Ground-state bootstrap of a double well coupled to two harmonic modes

On the whole of ℝ³, with ħ = 1, H = ½(p_x² + p_y² + p_z²) + V and
  V = 0.25(x² − 1)² + (y − x²/2)² + 0.5(z − x)².
Bound the ground energy E₀ on both sides.

Bounds, including derived ones, are rounded outwards (lower ones down, upper ones up). Widths, growth factors and percentages come from the printed numbers, and keep two significant digits.

Expanded, V = 0.5x⁴ − x²y − xz + y² + 0.5z² + 0.25. The ground state is invariant under (x, z) → (−x, −z). The partial derivatives of V are
  V_x = 2x³ − 2xy − z
  V_y = −x² + 2y
  V_z = −x + z
Stationarity, ⟨[H, O]⟩ = 0, gives
  O = xp_x: ⟨p_x²⟩ = 2⟨x⁴⟩ − 2⟨x²y⟩ − ⟨xz⟩
  O = yp_y: ⟨p_y²⟩ = −⟨x²y⟩ + 2⟨y²⟩
  O = zp_z: ⟨p_z²⟩ = −⟨xz⟩ + ⟨z²⟩
  O = p_y: −⟨x²⟩ + 2⟨y⟩ = 0
  O = xp_z − zp_x: −2⟨x³z⟩ + 2⟨xyz⟩ − ⟨x²⟩ + ⟨xz⟩ + ⟨z²⟩ = 0
So E₀ = ⟨ε⟩, with ε = 1.5x⁴ − 2.5x²y − 2xz + 2y² + z² + 0.25.

Every state has ⟨O†O⟩ ≥ 0, and the ground state also has ⟨O†[H, O]⟩ ≥ 0, as O cannot lower its energy. For O = ∂_x + W, with a polynomial W, these are ⟨P⟩ ≥ 0 and ⟨N⟩ ≥ 0, where
  P = xV_x + W² − W_x, N = ½V_xx − 2WV_x + 0.5|∇W|², and likewise in the other variables.

From below:
  O = ∂_x + 0.88x − 0.59z: P₁ = 2x⁴ − 2x²y + 0.7744x² − 2.0384xz + 0.3481z² − 0.88
  O = ∂_y + 1.4y − 0.71x²: P₂ = 0.5041x⁴ − 2.988x²y + 3.96y² − 1.4
  O = ∂_z − 0.59x + 0.8z: P₃ = 0.3481x² − 1.944xz + 1.64z² − 0.8
  ε − 0.5P₁ − 0.5P₂ − 0.5P₃ = 0.24795x⁴ − 0.006x²y − 0.56125x² − 0.0088xz + 0.02y² + 0.00595z² + 1.79
This equals 1.45 + Σ vᵀGv, where the positive pivots of G's Gaussian elimination show that it is a sum of squares:
  v = (y, x², 1), G = [0.02, −0.003, 0; −0.003, 0.24795, −0.283125; 0, −0.283125, 0.34], pivots ≈ 0.020, 0.25, 0.016
  v = (z, x), G = [0.00595, −0.0044; −0.0044, 0.005], pivots ≈ 0.0060, 0.0017
Hence E₀ ≥ 1.45.

Give weight 1 to x and weight 2 to y, z and each momentum. Both conditions, for all O up to a total weight, and stationarity, for products of two such O, form a semidefinite program in the moments. Its least and greatest ⟨H⟩ bound E₀, and its duals are checked exactly. The width between the bounds is relative to the zero-point energy, E₀ − min V ≈ 1.81.

constraints | free moments | lower | upper | width | seconds
⟨V⟩ with position moments only | 7 | 0 | none | — | 0.01
weight 2, without ⟨O†[H, O]⟩ ≥ 0 | 6 | 1.48 | none | — | 0.02
weight 2 (8 operators) | 6 | 1.48 | 2.15 | 0.37 | 0.03
weight 3 (14 operators) | 15 | 1.8021 | 1.891 | 0.049 | 0.05
weight 4 (35 operators) | 33 | 1.811362 | 1.811450 | 4.9×10⁻⁵ | 0.2
weight 5 (56 operators) | 71 | 1.8113960 | 1.8113996 | 2.0×10⁻⁶ | 1
weight 6 (112 operators) | 117 | 1.81139738 | 1.81139739 | 5.5×10⁻⁹ | 11

Trial states give E₀ ≤ 1.96 (Hartree product) and E₀ ≤ 1.81139746 (24 oscillator states a variable). The bootstrap's upper bound passes the first at weight 3.

With constraints left out at weight 4, each bound's distance from the opposite end of the best interval, [1.81139738, 1.81139739], grows by the factor in brackets:

restriction | lower | upper
no product of two momenta | 1.81080 (×17) | 1.8126 (×23)
no O above weight 2 mixes variables | 1.787 (×690) | 1.906 (×1800)
⟨O†O⟩ only to weight 3 | 1.81076 (×18) | 1.8133 (×36)
no O of weight 4 acts on y | 1.81086 (×15) | 1.8136 (×42)
no O of weight 4 acts on z | 1.81103 (×10) | 1.8132 (×34)

The same constraints bound other means. The further columns are uncertified.

mean of | certified at weight 4 | a loose optimum at weight 2, without ⟨O†[H, O]⟩ ≥ 0 | Hartree product state
y | [0.26906, 0.26933] | 0.56 | 0.20
x² | [0.53813, 0.53866] | 1.13 | 0.39
y² | [0.45728, 0.45737] | 0.67 | 0.39
z² | [0.74133, 0.74180] | 1.23 | 0.50
x²y² | [0.31878, 0.31914] | not fixed | 0.15
y²z² | [0.37743, 0.37774] | not fixed | 0.20
xz | [0.30244, 0.30294] | 0.83 | 0 within 10⁻⁴
x⁴ | [0.72712, 0.72768] | 1.27 | 0.41
p_x² | [0.68753, 0.68784] | 0.44 | 0.66

The covariance of x² and y² is in [0.07241, 0.07307], so they are correlated. O = 0.8x + z + 0.21xy − 0.07x³ has zero mean, ⟨O[H, O]⟩ ≤ 0.8026 and ⟨O²⟩ ≥ 1.5805, so E₁ − E₀ ≤ 0.508 (diagonalization gives 0.503). A Gaussian with variances 0.37, 0.35 and 0.5, centred at (0, 0.18, 0), gives E₀ ≤ 1.967, above the best upper bound by 8.6% of the zero-point energy.